Bounds on the spin states of a ligand-bridged pair of ions of spin 1/2 and 3/2, with a hole

The cluster has five orbitals and five electrons, with model parameters in eV:
- ion A: orbital d₁ at ε = −2; U = 4
- ligand L: orbital p at ε = −4; U = 4
- ion B: orbitals d₁, d₂ and d₃ at ε = −7.6; U = 4, J = 0.6
Each atom has Σ εᵢnᵢ + U Σ nᵢ↑nᵢ↓, plus Kanamori's (U − 5J/2)nᵢnⱼ − 2J Sᵢ·Sⱼ + J(c†ᵢ↑c†ᵢ↓cⱼ↓cⱼ↑ + h.c.) for each pair of its orbitals. The hopping −t Σσ (c†ᵢσ cⱼσ + h.c.) has t = 0.6 for A(d₁)–L(p) and B(d₁)–L(p).

E(S) is this finite model's lowest energy with total spin S, measured from −22.2 eV, the rounded minimum without hopping. Which spin is lowest, and how much of the Hilbert space does a proof need?

Bounds are rounded outwards (lower ones down, upper ones up, after a tiny safety margin that can shift even round values). Differences and percentages come from the printed numbers.

Write n(s) for an atom with n electrons and spin s. The atomic multiplets used below are
- A: 0(0) at 0; 1(1/2) at −2; 2(0) at 0
- L: 0(0) at 0; 1(1/2) at −4; 2(0) at −4
- B: 2(1) at −13; 2(0) at −11.8; 3(3/2) at −16.2; 3(1/2) at −14.4; 4(1) at −14.2; 4(0) at −13

Sort the states of spin S into classes by the multiplet on each atom. If a state's parts have lengths xₖ, then ⟨H⟩ ≥ Σ fₖxₖ² − 2Σ τₖₗxₖxₗ, where fₖ is class k's atomic energy and τₖₗ, for l < k, is the norm of the hopping between two classes. So this comparison matrix's lowest eigenvalue bounds E(S) from below. H also conserves the parity of the electron count in each of {A(d₁), L(p), B(d₁)}, B(d₂) and B(d₃), so each parity sector can have its own matrix, and E(S) is at least the least of their bounds. Numerically a lowest state lies in (odd, odd, odd) for S = 1/2, 3/2 and 5/2. There the matrix has 12 classes for S = 1/2, eight classes for S = 3/2 and one class for S = 5/2.

class | A L B | f | τ to earlier rows, S = 1/2 | τ to earlier rows, S = 3/2 | τ to earlier rows, S = 5/2 | x² at the bound, S = 3/2 | true weight
1 | 1(1/2) 1(1/2) 3(3/2) | 0 | – | – | – | 0.839 | 0.853
2 | 1(1/2) 1(1/2) 3(1/2) | 1.8 | – | – | no such state | 0.003 | 0.002
3 | 0(0) 2(0) 3(3/2) | 2 | no such state | 0.849 to 1 | no such state | 0.096 | 0.097
4 | 1(1/2) 2(0) 2(1) | 3.2 | 0.693 to 1, 0.490 to 2 | 0.693 to 1, 0.490 to 2 | no such state | 0.032 | 0.022
5 | 0(0) 2(0) 3(1/2) | 3.8 | 0.849 to 2 | no such state | no such state | – | –
6 | 0(0) 1(1/2) 4(1) | 4 | 0.600 to 5 | 0.600 to 3 | no such state | 0.003 | 0.003
7 | 1(1/2) 2(0) 2(0) | 4.4 | 0.849 to 2 | no such state | no such state | – | –
8 | 0(0) 1(1/2) 4(0) | 5.2 | 0.600 to 5 | no such state | no such state | – | –
9 | 2(0) 1(1/2) 2(1) | 5.2 | 0.600 to 4 | 0.600 to 4 | no such state | 0.001 | 0.0008
10 | 1(1/2) 0(0) 4(1) | 6 | 0.693 to 1, 0.490 to 2, 0.600 to 6 | 0.693 to 1, 0.490 to 2, 0.600 to 6 | no such state | 0.011 | 0.008
11 | 2(0) 0(0) 3(3/2) | 6 | no such state | 0.849 to 1, 0.600 to 9 | no such state | 0.015 | 0.014
12 | 2(0) 1(1/2) 2(0) | 6.4 | 0.600 to 7 | no such state | no such state | – | –
13 | 1(1/2) 0(0) 4(0) | 7.2 | 0.849 to 2, 0.600 to 8 | no such state | no such state | – | –
14 | 2(0) 0(0) 3(1/2) | 7.8 | 0.849 to 2, 0.600 to 9, 0.600 to 12 | no such state | no such state | – | –

With their entries unrounded, the matrices' lowest eigenvalues are at least −0.239, −0.614 and −0.001. Next, keep all states below a cut in f. Alone they give an upper bound. Keeping their coupling to the rest, whose own block is replaced by floors from its comparison matrix, gives a lower bound. For S = 3/2 the cuts keep 2, 8, 20 and 24 of 24 states. The last row is a verified diagonalization, and the others took 0.1 s in all.

method | E(1/2) | E(3/2) | E(5/2)
classes by charge alone | ≥ −0.574 | ≥ −0.691 | ≥ −0.001
classes by multiplet | ≥ −0.249 | ≥ −0.618 | ≥ −0.001
classes by multiplet and parity | ≥ −0.239 | ≥ −0.614 | ≥ −0.001
cut at 1 eV | [−0.239, 0.001] | [−0.614, 0.001] | [−0.001, 0.001]
cut at 3 eV | [−0.239, 0.001] | [−0.614, −0.311] | [−0.001, 0.001]
cut at 6 eV | [−0.236, −0.152] | [−0.523, −0.381] | [−0.001, 0.001]
cut at 10 eV | [−0.236, −0.235] | [−0.523, −0.522] | [−0.001, 0.001]
all states | [−0.2354, −0.2353] | [−0.5229, −0.5228] | [−0.0001, 0.0001]

For S = 3/2 the multiplet bound in the sector shown misses the last row's upper end by 0.0912 eV, or 17% of |E(3/2)|, which measures the gain from hopping. Making the true state's couplings between classes all negative changes nothing, so the slack comes from its parts not attaining the norms and floors. The ground state is a quartet, and the doublet is 287.4 to 287.6 meV higher. Given its upper bound, the rows down to classes by multiplet already exclude the other spins shown.

With every hopping scaled, the bound by multiplet and parity and a numerical eigenvector give these brackets.

factor | E(1/2) | E(3/2) | E(5/2) | width/|E(3/2)|
0.25 | [−0.01440, −0.01439] | [−0.0439, −0.0367] | [−0.00001, 0.00001] | 20%
0.5 | [−0.05788, −0.05783] | [−0.170, −0.142] | [−0.00001, 0.00001] | 20%
1.5 | [−0.588, −0.543] | [−1.223, −1.055] | [−0.00001, 0.00001] | 16%
2 | [−1.207, −0.992] | [−1.929, −1.682] | [−0.00001, 0.00001] | 15%